Weighted clusters for the spin-1 Heisenberg model on a bond-depleted diamond lattice, J = (1, 0.5, 0.5, 0.6)

Spins 1 sit on an infinite diamond lattice with 1/6 of its bonds removed. Its 3D cell has six sites (A1, A2, B, C1, C2, D), and C2(0,1,1) is C2 shifted by (0,1,1) cells. Each cell's ten bonds form four symmetry classes:
class 1, J₁ = 1: A1–B, A2–B (making three-site paths)
class 2, J₂ = 0.5: A1–C2(0,1,1), A2–C1(0,0,−1) (making dimers)
class 3, J₃ = 0.5: B–D, B–D(1,0,0) (making chains)
class 4, J₄ = 0.6: A1–C1, A1–C1(1,0,0), A2–C2, A2–C2(−1,0,0) (making chains)
H = Σ J Sᵢ·Sⱼ counts each bond once, with ħ = 1. Bound the ground-state energy per site, e.

Bounds are rounded outwards (lower ones down, upper ones up). Gaps and percentages come from the printed numbers.

Let c₁, c₂, c₃, c₄ be the means of ⟨S·S⟩ over each class. Then e = (1/3)c₁ + (1/6)c₂ + (1/6)c₃ + 0.4 c₄. Adding angular momenta shows c₁ + 2c₄ ≥ −4 on a three-arm star (A1, B, C1, C1(1,0,0)), c₂ + 2c₄ ≥ −4 on a three-arm star (A1, C1, C1(1,0,0), C2(0,1,1)), 2c₁ + 2c₃ ≥ −5 on a four-arm star (B, A1, A2, D, D(1,0,0)) and c₁ + c₂ + 2c₄ ≥ −5 on a four-arm star (A1, B, C1, C1(1,0,0), C2(0,1,1)). Multiplying by 1/30, 1/30, 1/12 and 2/15 and summing gives e ≥ −1.3500.

Any state bounds e from above. These repeat a unit along the given cell vectors, perhaps with commuting or disjoint gates on top, so that interval arithmetic can evaluate them on the infinite lattice.
optimized unit | repeated by | e ≤
six unentangled spins | (1,0,0) (0,1,0) (0,0,1) | −1.0666
six spins with 10 commuting gates exp(−iθSᶻSᶻ), one a bond, in local axes | (1,0,0) (0,1,0) (0,0,1) | −1.2302
one 10-site and one 8-site cluster | (2,0,1) (1,−1,−1) (0,1,0) | −1.1986
one 10-site and one 8-site cluster joined by four 3-site and three 2-site gates | (2,0,1) (1,−1,−1) (0,1,0) | −1.2414

For Anderson's cluster bound, spread one cell's total couplings, 2 for c₁, 1 for c₂, 1 for c₃ and 2.4 for c₄, over the matching terms in a cluster, to make an operator W. Averaged over its symmetry copies, ⟨W⟩ = 6e in the ground state, so e ≥ λ/6 for its lowest eigenvalue λ. The weights can be tuned, and other terms added with weights that cancel over equivalent places, since neither changes that average. These are four of 19 clusters tried with tuned weights, each the best trade-off of bound and simplicity in its size range, except II, picked as a weaker contrast:
I, A1 with its four neighbours and three further sites: A1, B, C2(0,1,1), A2, C1, C1(1,0,0), D, D(1,0,0)
II, a class-1 bond with four of its six neighbours and two further sites: A1, B, A2, C2(0,1,1), D, D(1,0,0), A2(0,1,1), A2(1,1,1)
III, a class-1 bond with its six neighbours and one further site: A1, B, A2, C2(0,1,1), C1(0,0,−1), C1, C1(1,0,0), D, D(1,0,0)
IV, A1 with its four neighbours and five further sites: A1, B, C2(0,1,1), A2, C1, C1(1,0,0), A1(1,0,0), A1(−1,0,0), D, D(1,0,0)

The table has certified lower bounds on e, with the number of free weights in brackets. The gap is from a row's best bound to the best trial state's energy, relative to that energy's magnitude, 1.2414.
cluster | sites | bonds by class | equal weights | tuned weights | added pair terms | added four-site terms | gap | seconds
I | 8 | 2+1+2+2 | −1.3552 | −1.3344 (1) | −1.3344 (4) | −1.3344 (7) | 7.5% | 0.7
II | 8 | 2+1+2+2 | −1.3781 | −1.3765 (1) | −1.3722 (4) | −1.3722 (7) | 11% | 0.8
III | 9 | 2+2+2+2 | −1.3638 | −1.3289 (2) | −1.3181 (12) | not run | 6.2% | 4
IV | 10 | 2+1+2+4 | −1.4018 | −1.3193 (2) | −1.3162 (8) | not run | 6.0% | 30
On IV, tuned weights close 51% of the gap from −1.4018 and added pair terms 1.9%.

Number the sites of IV from 1 to 10. Each row's terms share its weight evenly.
for | terms | equal weight | mean in a ground state of that W | tuned weight
c₁ | 1–2 | 1 | −1.062 | 1.5
c₁ | 2–4 | 1 | −1.476 | 0.5
c₂ | 1–3 | 1 | −1.524 | 1
c₃ | 2–9, 2–10 | 1 | −1.116 | 1
c₄ | 1–5, 1–6 | 1.2 | −0.926 | 2.1
c₄ | 5–8, 6–7 | 1.2 | −1.769 | 0.3
Equal weights let c₄ be −1.769 on 5–8 but −0.926 on the equivalent 1–5. Tuning gives these two terms the weights 0.15 and 1.1, and both means become −1.238 in a mixture of the tuned W's lowest states. For total Sᶻ = 0, 1, 2, 3, 4, W's lowest levels are −7.9161, −7.9161, −7.9161, −7.7155, −7.4355, and no other sector goes below the least of them. With these rounded weights, interval Cholesky factorization proves W ≥ −7.9162, so e ≥ −1.3194. The table's −1.3193 comes from a separate certificate, with the weights tuned to seven decimals.

That optimum still tells apart operators that the lattice makes equivalent. Added terms equalize the set below, the best of up to four tried, using two of the six further free weights.
added terms | mean beforehand | weight
S·S on 1–9, 1–10 | 0.942 | −0.222
S·S on 4–9, 4–10 | 1.000 | 0.378
S·S on 7–10, 8–9 | 0.950 | −0.156
The six earlier weights are now 1.459, 0.541, 1, 1, 2.122, 0.278. With this rounding, W ≥ −7.8973, so e ≥ −1.3163, a gain of 0.0031. The table's −1.3162 comes from a separate certificate, with all eight free weights tuned to seven decimals.

The best lower bound is the table's entry for IV with added pair terms, whose certificate isn't printed. So −1.3162 ≤ e ≤ −1.2414, which is 0.1748 to 0.2496 below the unentangled state's −1.0666. Quantum Monte Carlo on 1152 sites at temperature 1/20 gives an uncertified −1.2575 ± 0.0002, 78% of the way from the lower bound to the upper.
uncertified mean | optimum of cluster IV | best trial state | difference × coefficient in e
c₁ | −1.2235 | −1.2430 | −0.0065
c₂ | −1.2490 | −0.9624 | 0.0478
c₃ | −1.2260 | −1.1433 | 0.0138
c₄ | −1.2396 | −1.1905 | 0.0196
The last column adds up to 0.0747, which differs from cluster IV's gap of 0.0748 owing to rounding.

Retuning cluster I, without added terms, at other values of J₃ gives these bounds, beside its uncertified means:
J₃ | e ≥ | c₁ | c₂ | c₃ | c₄
−0.1 | −1.1624 | −1.34 | −1.16 | 0.85 | −1.24
0.1 | −1.1730 | −1.34 | −1.16 | −1.14 | −1.24
0.3 | −1.2517 | −1.28 | −1.18 | −1.21 | −1.26
0.7 | −1.4201 | −1.19 | −1.21 | −1.30 | −1.29
0.9 | −1.5080 | −1.15 | −1.22 | −1.33 | −1.30
1.3 | −1.6888 | −1.08 | −1.24 | −1.38 | −1.32
Used as a trial state at another J₃, the original ground state has energy e + ((1/3)c₃)(J₃ − 0.5), which can't be below that row's bound. Since e ≤ −1.2414, J₃ = 1.3 gives c₃ ≥ (−1.6888 + 1.2414)/(4/15) ≥ −1.678 and J₃ = 0.1 gives c₃ ≤ (−1.1730 + 1.2414)/(−2/15) ≤ −0.513.